# A lower bound from separate bonds, with squares for the couplings between them: one B–C π bond and one C–O σ bond of the molecule B=COO

The molecule CH₃BO₂ (SMILES B=COO, with its heavy atoms numbered from the left). Bond lengths in Å: B–C 1.39; C–O3 1.38. We keep 4 electrons in 4 atom-centred combinations of RHF/6-31G* orbitals, and freeze the other 26. They are 1 = sp(C→O3), 2 = sp(O3→C), 3 = p(B), 4 = p(C). Only the Coulomb integrals (pp|qq) and the larger exchange integrals (pq|pq) are kept, and the mean field of the others is included in h.

H = Σ h_pq E_pq + ½ Σ (pq|rs) (E_pq E_rs − δ_qr E_ps), where E_pq = a†_p↑ a_q↑ + a†_p↓ a_q↓. It is defined by these rounded integrals, in units of 5 millihartree, with h_pq = h_qp and (pq|rs) = (qp|rs) = (rs|pq). Any others are zero.
h11 = −375, h22 = −443, h33 = −215, h44 = −323, h12 = −103, h34 = −30
(11|11) = 157, (11|22) = 112, (11|33) = 59, (11|44) = 121, (22|22) = 217, (22|33) = 46, (22|44) = 81, (33|33) = 96, (33|44) = 63, (44|44) = 125
(14|14) = 12

Proved bounds are rounded outwards, the gaps between them come from the printed numbers, and a number after “at most” is rounded up. Means, estimates and other approximate numbers below are rounded one at a time, so a list of them can miss its exact total in the last digit, and one that shows as zero may just be small. The bounds and gains that are used to compare choices come from unrounded coefficients, so a proof with rounded ones can differ from them. Choices that are combined are tuned again together, so their gains do not simply add.

The aim is to bound the lowest energy E of 4 electrons from below, while solving nothing larger than two orbitals. Write E12 for E_pq with p = 1 and q = 2, n1 = E11, T12 = E12 + E21, d1 = n1 (n1 − 1)/2 for double occupation, and |X|² = X†X.

An exchange integral K = (pq|pq) contributes −½ K n_p n_q − 2K S_p·S_q + K P_pq to H, where S_p is the spin in orbital p and P_pq = (E_pq² + E_qp²)/2 moves a pair. Between fragments, count its first term as part of the Coulomb repulsion.

## Choosing the fragments

Keep together pairs of orbitals that form bonds in the Hartree–Fock state, and give each fragment the number of electrons that it has there, rounded:
A: orbitals 1 and 2, joined by h12 = −103, with two electrons
B: orbitals 3 and 4, joined by h34 = −30, with two electrons
Solving each bond in the mean field of the rest gives occupations near m = (0.7, 1.3, 0.9, 1.1). The potential that these put on each orbital from the other fragments is (179.6, 130.5, 101.1, 185.8). Measure each fragment's excess of electrons Q, and each bond's dipole D, from them:
QA = n1 + n2 − 2, QB = n3 + n4 − 2
DA = (n1 − n2)/2 + 0.3, DB = (n3 − n4)/2 + 0.1

Then, with the mean field's double counting as the constant,
H = −295.37 + HA + HB + W − 24 S1·S4 + 12 P14
HA = −195.4 n1 − 312.5 n2 + 157 d1 + 217 d2 + 112 n1 n2 − 103 T12
HB = −113.9 n3 − 137.2 n4 + 96 d3 + 125 d4 + 63 n3 n4 − 30 T34
W = 75.25 QA QB − 45.5 QA DB + 23.5 QB DA − 21 DA DB

## A trial state

Each bond's lowest singlet comes from a 3 × 3 matrix. With the electrons created in the order of their orbitals, up before down, the fragments' states are close to
φA = 25|20⟩ + 42|↑↓⟩ − 42|↓↑⟩ + 50|02⟩, with ⟨HA⟩ ≈ −580.29 and ⟨DA²⟩ ≈ 0.39
φB = 31|20⟩ + 50|↑↓⟩ − 50|↓↑⟩ + 37|02⟩, with ⟨HB⟩ ≈ −229.15 and ⟨DB²⟩ ≈ 0.32
From the unrounded means, their product Φ has an energy of about −1104.83. Mixing in a little of what the couplings do to it, in amounts that are tuned numerically with the whole of H, gives
ψ = (1 + 0.06 DA DB) Φ
and summing exactly over its determinants shows that E ≤ −1104.98.

## A first bound

Each P_pq − 2 S_p·S_q is at least −1, as its two parts act on different occupations, so the exchange contributes at least −12. W has only cross terms, and since 2xy ≥ −x² − y², it becomes a sum of squares once enough of each Q² and D² is added. What is added is subtracted from that fragment's Hamiltonian. The amounts are tuned numerically. A Q² costs nothing so long as the fragment still prefers its own number of electrons, but a D² costs its mean value, so the tuning keeps those small.

Completing squares exactly, with the last Q eliminated, confirms that
W + 107.3 QA² + 48.1 QB² + 15.4 DA² + 20.6 DB² ≥ 0.
Subtract from each fragment's Hamiltonian all the terms that were added for it to complete squares, and also μQ, with μ = −20, which changes nothing as the Q add up to zero. Its lowest levels with each number of electrons, rounded down, are then these.

| fragment | 0 | 1 | 2 | 3 | 4 |
| --- | --- | --- | --- | --- | --- |
| A | −470.59 | −502.76 | −586.43 | −549.13 | −584.39 |
| B | −232.61 | −230.51 | −236.46 | −204.01 | −181.81 |

Adding the lowest of each gives E ≥ −295.37 − 12 − 586.43 − 236.46 = −1130.26.

The lower bound is at most 25.28 below the upper bound. Evaluating each nonnegative part in ψ shows where that slack lies.

| part | slack |
| --- | --- |
| the bound on the exchange | 12.00 |
| the quadratic form | 12.23 |
| fragment A, above its lowest level | 0.23 |
| fragment B, above its lowest level | 0.81 |
| rounding of the total and of the rows above | 0.01 |

## What to improve

The couplings lower the energy from Φ to ψ by only about 0.15, as they act at second order, while this bound pays for them at first order. The cure is to use squares whose large part gives zero on Φ.

With the best coefficients, better squares would gain this much (computed, not proved).

| better squares for | gain |
| --- | --- |
| the exchange | 9.52 |
| the dipoles | 12.50 |

Treat the exchange and the dipoles. Together they could gain about 23.54.

Besides rounding, two things can make a proof fall short: its tuning leaves safety margins, and it doesn't split a coupling between two fragments if either unrounded part would be under a fifth of it.

## Squares for the exchange

The spin S_p of one orbital in a bond turns the bond's singlet into its triplet. So does the anti-Hermitian spin current S_pq − S_qp, where S_pq = ½ a_p† σ a_q with σ the Pauli matrices. A combination Y of the two annihilates the singlet if, apart from its sign, the current's coefficient is the covalent amplitude divided by the sum of the ionic ones. Rounding that gives
Y1 = S1 − 0.56(S12 − S21)

For a spin S_r in another fragment, summing over components, |α Y_p + ½ τ S_r|²/α = τ S_p·S_r + α |Y_p|² + (τ²/4α) S_r², and α can grow until an excited level of p's fragment comes down to its ground state. With tuned values, and rounding up,
−24 S1·S4 + 139|Y1|² + 1.04 S4² ≥ 0

Removing a pair from orbital p, with b_p = a_p↓ a_p↑, either starts from Q > 0 in its fragment or ends at Q < −1. With brackets for the projectors on these, and e_p = 1 − n_p + d_p for an empty orbital, the squares |α b_p [Q > 0] + τ b_q|²/α + |α′ b_p† [Q < −1] + τ b_q†|²/α′ give, after rounding up,
8 P14 + 91 d1 [QA > 0] + 0.71 d4 + 113 e1 [QA < −1] + 0.57 e4 ≥ 0
4 P14 + 104 d4 [QB > 0] + 0.16 d1 + 49 e4 [QB < −1] + 0.33 e1 ≥ 0

## Squares for the dispersion

Give half of each product of two dipoles to each of its bonds. The terms of W with a dipole are then Σ D V, where the fields are
VA = 23.5 QB − 10.5 DB
VB = −45.5 QA − 10.5 DA
D doesn't vanish on a bond's state φ, but the anti-Hermitian current E_pq − E_qp excites φ in nearly the same way. So R = D + y (E_pq − E_qp) nearly annihilates it, when y minimizes the length of Rφ:
RA = DA − 0.41(E12 − E21), with ⟨|RA|²⟩ ≈ 0.002 in φA
RB = DB − 0.34(E34 − E43), with ⟨|RB|²⟩ ≈ 0.002 in φB
The current drops out of the cross term of the square w |R + V/2w|² = w |R|² + D V + V²/4w, because it commutes with V. That replaces D V by −V²/4w, a polarization energy, and subtracts w |R|² from the bond's Hamiltonian. So w can grow until that brings one of the bond's other levels down to φ. Tuning all the coefficients together gives w = 67 for A and w = 45.8 for B. What is left of W is its terms with two Q, which we call W′.

## The improved bound

Completing squares exactly, with the last Q eliminated, confirms that
W′ − VA²/268 − VB²/183.2 + 90.2 QA² + 20.1 QB² + 1.1 DA² + 0.6 DB² ≥ 0.
Subtract from each fragment's Hamiltonian all the terms that were added for it to complete squares, and also μQ, with μ = −49, which changes nothing as the Q add up to zero. Its lowest levels with each number of electrons, rounded down, are then these.

| fragment | 0 | 1 | 2 | 3 | 4 |
| --- | --- | --- | --- | --- | --- |
| A | −578.26 | −534.59 | −581.03 | −579.43 | −553.89 |
| B | −228.44 | −228.78 | −230.28 | −228.12 | −116.78 |

Adding the lowest of each gives E ≥ −295.37 − 581.03 − 230.28 = −1106.68.

The lower bound is at most 1.70 below the upper bound. Evaluating each nonnegative part in ψ shows where that slack lies.

| part | slack |
| --- | --- |
| the squares for S1·S4 | 0.54 |
| the squares for P14 | 0.35 |
| the square with RA | 0.17 |
| the square with RB | 0.22 |
| the quadratic form | 0.25 |
| fragment A, above its lowest level | 0.07 |
| fragment B, above its lowest level | 0.09 |
| rounding of the total and of the rows above | 0.01 |

## Result

So −1106.68 ≤ E ≤ −1104.98 is proved for this Hamiltonian. The window is 1.70 wide (about 8.5 millihartree). Diagonalizing in floating point gives E ≈ −1105.20, which isn't part of the proof.

# The same method for one B–C π bond and one C–O σ bond of the molecule B=COO with its C–O3 bond stretched to 1.60 Å

The molecule CH₃BO₂ (SMILES B=COO, with its heavy atoms numbered from the left), with its C–O3 bond stretched from 1.38 to 1.60 Å. Bond lengths in Å: B–C 1.39. We keep 4 electrons in 4 atom-centred combinations of RHF/6-31G* orbitals, and freeze the other 26. They are 1 = sp(C→O3), 2 = sp(O3→C), 3 = p(B), 4 = p(C). Only the Coulomb integrals (pp|qq) and the larger exchange integrals (pq|pq) are kept, and the mean field of the others is included in h.

H = Σ h_pq E_pq + ½ Σ (pq|rs) (E_pq E_rs − δ_qr E_ps), where E_pq = a†_p↑ a_q↑ + a†_p↓ a_q↓. It is defined by these rounded integrals, in units of 5 millihartree, with h_pq = h_qp and (pq|rs) = (qp|rs) = (rs|pq). Any others are zero.
h11 = −360, h22 = −393, h33 = −210, h44 = −314, h12 = −68, h34 = −28
(11|11) = 149, (11|22) = 96, (11|33) = 58, (11|44) = 118, (22|22) = 197, (22|33) = 42, (22|44) = 70, (33|33) = 98, (33|44) = 63, (44|44) = 125
(14|14) = 10

The aim is to bound the lowest energy E of 4 electrons from below, while solving nothing larger than two orbitals.

## Choosing the fragments

Keep together pairs of orbitals that form bonds in the Hartree–Fock state, and give each fragment the number of electrons that it has there, rounded:
A: orbitals 1 and 2, joined by h12 = −68, with two electrons
B: orbitals 3 and 4, joined by h34 = −28, with two electrons
Solving each bond in the mean field of the rest gives occupations near m = (0.7, 1.3, 0.9, 1.1). The potential that these put on each orbital from the other fragments is (176.5, 114.8, 95.2, 170.1). Measure each fragment's excess of electrons Q, and each bond's dipole D, from them:
QA = n1 + n2 − 2, QB = n3 + n4 − 2
DA = (n1 − n2)/2 + 0.3, DB = (n3 − n4)/2 + 0.1

Then, with the mean field's double counting as the constant,
H = −272.79 + HA + HB + W − 20 S1·S4 + 10 P14
HA = −183.5 n1 − 278.2 n2 + 149 d1 + 197 d2 + 96 n1 n2 − 68 T12
HB = −114.8 n3 − 143.9 n4 + 98 d3 + 125 d4 + 63 n3 n4 − 28 T34
W = 70.75 QA QB − 41.5 QA DB + 29.5 QB DA − 27 DA DB

## A trial state

Each bond's lowest singlet comes from a 3 × 3 matrix. With the electrons created in the order of their orbitals, up before down, the fragments' states are close to
φA = 23|20⟩ + 44|↑↓⟩ − 44|↓↑⟩ + 50|02⟩, with ⟨HA⟩ ≈ −478.70 and ⟨DA²⟩ ≈ 0.36
φB = 28|20⟩ + 50|↑↓⟩ − 50|↓↑⟩ + 40|02⟩, with ⟨HB⟩ ≈ −233.34 and ⟨DB²⟩ ≈ 0.31
From the unrounded means, their product Φ has an energy of about −984.82. Mixing in a little of what the couplings do to it, in amounts that are tuned numerically with the whole of H, gives
ψ = (1 + 0.09 DA DB) Φ
and summing exactly over its determinants shows that E ≤ −985.12.

## A first bound

Each P_pq − 2 S_p·S_q is at least −1, as its two parts act on different occupations, so the exchange contributes at least −10.

Completing squares exactly, with the last Q eliminated, confirms that
W + 83.2 QA² + 48.7 QB² + 22.3 DA² + 25.4 DB² ≥ 0.
Subtract from each fragment's Hamiltonian all the terms that were added for it to complete squares, and also μQ, with μ = −22, which changes nothing as the Q add up to zero. Its lowest levels with each number of electrons, rounded down, are then these.

| fragment | 0 | 1 | 2 | 3 | 4 |
| --- | --- | --- | --- | --- | --- |
| A | −378.81 | −422.87 | −486.98 | −466.35 | −484.21 |
| B | −239.06 | −237.13 | −242.23 | −211.90 | −193.46 |

Adding the lowest of each gives E ≥ −272.79 − 10 − 486.98 − 242.23 = −1012.

The lower bound is at most 26.88 below the upper bound.

| part | slack |
| --- | --- |
| the bound on the exchange | 10.00 |
| the quadratic form | 15.35 |
| fragment A, above its lowest level | 0.46 |
| fragment B, above its lowest level | 1.06 |
| rounding of the total and of the rows above | 0.01 |

## What to improve

The couplings lower the energy from Φ to ψ by only about 0.30, as they act at second order, while this bound pays for them at first order.

With the best coefficients, better squares would gain this much (computed, not proved).

| better squares for | gain |
| --- | --- |
| the exchange | 7.11 |
| the dipoles | 15.63 |

Treat the exchange and the dipoles. Together they could gain about 24.41.

## Squares for the exchange

The spin S_p of one orbital in a bond turns the bond's singlet into its triplet. So does the anti-Hermitian spin current S_pq − S_qp, where S_pq = ½ a_p† σ a_q with σ the Pauli matrices. A combination Y of the two annihilates the singlet if, apart from its sign, the current's coefficient is the covalent amplitude divided by the sum of the ionic ones. Rounding that gives
Y1 = S1 − 0.6(S12 − S21)

With tuned values, and rounding up,
−20 S1·S4 + 79|Y1|² + 1.27 S4² ≥ 0

Removing a pair from orbital p, with b_p = a_p↓ a_p↑, either starts from Q > 0 in its fragment or ends at Q < −1. With brackets for the projectors on these, and e_p = 1 − n_p + d_p for an empty orbital, the squares |α b_p [Q > 0] + τ b_q|²/α + |α′ b_p† [Q < −1] + τ b_q†|²/α′ give
4 P14 + 42 d1 [QA > 0] + 0.39 d4 + 31 e1 [QA < −1] + 0.52 e4 ≥ 0
6 P14 + 99 d4 [QB > 0] + 0.37 d1 + 51 e4 [QB < −1] + 0.71 e1 ≥ 0

## Squares for the dispersion

The terms of W with a dipole are then Σ D V, where the fields are
VA = 29.5 QB − 13.5 DB
VB = −41.5 QA − 13.5 DA
D doesn't vanish on a bond's state φ, but the anti-Hermitian current E_pq − E_qp excites φ in nearly the same way. So R = D + y (E_pq − E_qp) nearly annihilates it, when y minimizes the length of Rφ:
RA = DA − 0.38(E12 − E21), with ⟨|RA|²⟩ ≈ 0.005 in φA
RB = DB − 0.34(E34 − E43), with ⟨|RB|²⟩ ≈ 0.002 in φB
Tuning all the coefficients together gives w = 57.5 for A and w = 45.8 for B.

## The improved bound

Completing squares exactly, with the last Q eliminated, confirms that
W′ − VA²/230 − VB²/183.2 + 84.4 QA² + 19.4 QB² + 1.8 DA² + 1.3 DB² ≥ 0.
Subtract from each fragment's Hamiltonian all the terms that were added for it to complete squares, and also μQ, with μ = −51, which changes nothing as the Q add up to zero. Its lowest levels with each number of electrons, rounded down, are then these.

| fragment | 0 | 1 | 2 | 3 | 4 |
| --- | --- | --- | --- | --- | --- |
| A | −476.65 | −456.63 | −479.95 | −479.12 | −476.71 |
| B | −231.60 | −234.02 | −234.78 | −233.89 | −117.87 |

Adding the lowest of each gives E ≥ −272.79 − 479.95 − 234.78 = −987.52.

The lower bound is at most 2.40 below the upper bound.

| part | slack |
| --- | --- |
| the squares for S1·S4 | 0.66 |
| the squares for P14 | 0.43 |
| the square with RA | 0.32 |
| the square with RB | 0.24 |
| the quadratic form | 0.45 |
| fragment A, above its lowest level | 0.13 |
| fragment B, above its lowest level | 0.17 |

## Result

So −987.52 ≤ E ≤ −985.12 is proved for this Hamiltonian. The window is 2.40 wide (about 12 millihartree). Diagonalizing in floating point gives E ≈ −985.36, which isn't part of the proof.

# The same method for one B–C π bond and one C–O σ bond of the molecule B=COO with its C–O3 bond stretched to 1.90 Å

The molecule CH₃BO₂ (SMILES B=COO, with its heavy atoms numbered from the left), with its C–O3 bond stretched from 1.38 to 1.90 Å. Bond lengths in Å: B–C 1.39. We keep 4 electrons in 4 atom-centred combinations of RHF/6-31G* orbitals, and freeze the other 26. They are 1 = sp(C→O3), 2 = sp(O3→C), 3 = p(B), 4 = p(C). Only the Coulomb integrals (pp|qq) and the larger exchange integrals (pq|pq) are kept, and the mean field of the others is included in h.

H = Σ h_pq E_pq + ½ Σ (pq|rs) (E_pq E_rs − δ_qr E_ps), where E_pq = a†_p↑ a_q↑ + a†_p↓ a_q↓. It is defined by these rounded integrals, in units of 5 millihartree, with h_pq = h_qp and (pq|rs) = (qp|rs) = (rs|pq). Any others are zero.
h11 = −336, h22 = −337, h33 = −205, h44 = −301, h12 = −41, h34 = −27
(11|11) = 139, (11|22) = 78, (11|33) = 58, (11|44) = 114, (22|22) = 174, (22|33) = 37, (22|44) = 59, (33|33) = 99, (33|44) = 62, (44|44) = 124
(14|14) = 9

The aim is to bound the lowest energy E of 4 electrons from below, while solving nothing larger than two orbitals.

## Choosing the fragments

Keep together pairs of orbitals that form bonds in the Hartree–Fock state, and give each fragment the number of electrons that it has there, rounded:
A: orbitals 1 and 2, joined by h12 = −41, with two electrons
B: orbitals 3 and 4, joined by h34 = −27, with two electrons
Solving each bond in the mean field of the rest gives occupations near m = (0.7, 1.3, 0.9, 1.1). The potential that these put on each orbital from the other fragments is (172.65, 98.2, 88.7, 153.35). Measure each fragment's excess of electrons Q, and each bond's dipole D, from them:
QA = n1 + n2 − 2, QB = n3 + n4 − 2
DA = (n1 − n2)/2 + 0.3, DB = (n3 − n4)/2 + 0.1

Then, with the mean field's double counting as the constant,
H = −248.515 + HA + HB + W − 18 S1·S4 + 9 P14
HA = −163.35 n1 − 238.8 n2 + 139 d1 + 174 d2 + 78 n1 n2 − 41 T12
HB = −116.3 n3 − 147.65 n4 + 99 d3 + 124 d4 + 62 n3 n4 − 27 T34
W = 65.875 QA QB − 36.75 QA DB + 35.75 QB DA − 29.5 DA DB

## A trial state

Each bond's lowest singlet comes from a 3 × 3 matrix. With the electrons created in the order of their orbitals, up before down, the fragments' states are close to
φA = 20|20⟩ + 48|↑↓⟩ − 48|↓↑⟩ + 50|02⟩, with ⟨HA⟩ ≈ −383.43 and ⟨DA²⟩ ≈ 0.31
φB = 26|20⟩ + 50|↑↓⟩ − 50|↓↑⟩ + 40|02⟩, with ⟨HB⟩ ≈ −237.84 and ⟨DB²⟩ ≈ 0.30
From the unrounded means, their product Φ has an energy of about −869.77. Mixing in a little of what the couplings do to it, in amounts that are tuned numerically with the whole of H, gives
ψ = (1 + 0.12 DA DB) Φ
and summing exactly over its determinants shows that E ≤ −870.15.

## A first bound

Each P_pq − 2 S_p·S_q is at least −1, as its two parts act on different occupations, so the exchange contributes at least −9.

Completing squares exactly, with the last Q eliminated, confirms that
W + 64.7 QA² + 48.4 QB² + 29.7 DA² + 27.8 DB² ≥ 0.
Subtract from each fragment's Hamiltonian all the terms that were added for it to complete squares, and also μQ, with μ = −25, which changes nothing as the Q add up to zero. Its lowest levels with each number of electrons, rounded down, are then these.

| fragment | 0 | 1 | 2 | 3 | 4 |
| --- | --- | --- | --- | --- | --- |
| A | −311.48 | −350.99 | −393.24 | −383.06 | −390.78 |
| B | −243.88 | −242.53 | −247.54 | −218.06 | −200.78 |

Adding the lowest of each gives E ≥ −248.515 − 9 − 393.24 − 247.54 = −898.295.

The lower bound is at most 28.15 below the upper bound.

| part | slack |
| --- | --- |
| the bound on the exchange | 9.00 |
| the quadratic form | 16.83 |
| fragment A, above its lowest level | 0.79 |
| fragment B, above its lowest level | 1.52 |
| rounding of the total and of the rows above | 0.01 |

## What to improve

The couplings lower the energy from Φ to ψ by only about 0.38, as they act at second order, while this bound pays for them at first order.

With the best coefficients, better squares would gain this much (computed, not proved).

| better squares for | gain |
| --- | --- |
| the exchange | 5.21 |
| the dipoles | 16.97 |

Treat the exchange and the dipoles. Together they could gain about 24.14.

## Squares for the exchange

The spin S_p of one orbital in a bond turns the bond's singlet into its triplet. So does the anti-Hermitian spin current S_pq − S_qp, where S_pq = ½ a_p† σ a_q with σ the Pauli matrices. A combination Y of the two annihilates the singlet if, apart from its sign, the current's coefficient is the covalent amplitude divided by the sum of the ionic ones. Rounding that gives
Y1 = S1 − 0.69(S12 − S21)

With tuned values, and rounding up,
−18 S1·S4 + 35|Y1|² + 2.32 S4² ≥ 0

Removing a pair from orbital p, with b_p = a_p↓ a_p↑, either starts from Q > 0 in its fragment or ends at Q < −1. With brackets for the projectors on these, and e_p = 1 − n_p + d_p for an empty orbital, the squares |α b_p [Q > 0] + τ b_q|²/α + |α′ b_p† [Q < −1] + τ b_q†|²/α′ give
9 P14 + 83 d4 [QB > 0] + 0.98 d1 + 48 e4 [QB < −1] + 1.69 e1 ≥ 0

## Squares for the dispersion

The terms of W with a dipole are then Σ D V, where the fields are
VA = 35.75 QB − 14.75 DB
VB = −36.75 QA − 14.75 DA
D doesn't vanish on a bond's state φ, but the anti-Hermitian current E_pq − E_qp excites φ in nearly the same way. So R = D + y (E_pq − E_qp) nearly annihilates it, when y minimizes the length of Rφ:
RA = DA − 0.33(E12 − E21), with ⟨|RA|²⟩ ≈ 0.011 in φA
RB = DB − 0.32(E34 − E43), with ⟨|RB|²⟩ ≈ 0.004 in φB
Tuning all the coefficients together gives w = 51.7 for A and w = 42.1 for B.

## The improved bound

Completing squares exactly, with the last Q eliminated, confirms that
W′ − VA²/206.8 − VB²/168.4 + 71.2 QA² + 24.3 QB² + 2.6 DA² + 2 DB² ≥ 0.
Subtract from each fragment's Hamiltonian all the terms that were added for it to complete squares, and also μQ, with μ = −46, which changes nothing as the Q add up to zero. Its lowest levels with each number of electrons, rounded down, are then these.

| fragment | 0 | 1 | 2 | 3 | 4 |
| --- | --- | --- | --- | --- | --- |
| A | −383.38 | −379.69 | −385.49 | −383.70 | −377.97 |
| B | −237.65 | −237.10 | −240.07 | −238.53 | −145.55 |

Adding the lowest of each gives E ≥ −248.515 − 385.49 − 240.07 = −874.075.

The lower bound is at most 3.93 below the upper bound.

| part | slack |
| --- | --- |
| the squares for S1·S4 | 1.21 |
| the squares for P14 | 0.62 |
| the square with RA | 0.66 |
| the square with RB | 0.32 |
| the quadratic form | 0.69 |
| fragment A, above its lowest level | 0.12 |
| fragment B, above its lowest level | 0.31 |

## Result

So, rounding outwards, −874.08 ≤ E ≤ −870.15 is proved for this Hamiltonian. The window is 3.93 wide (about 20 millihartree). Diagonalizing in floating point gives E ≈ −870.48, which isn't part of the proof.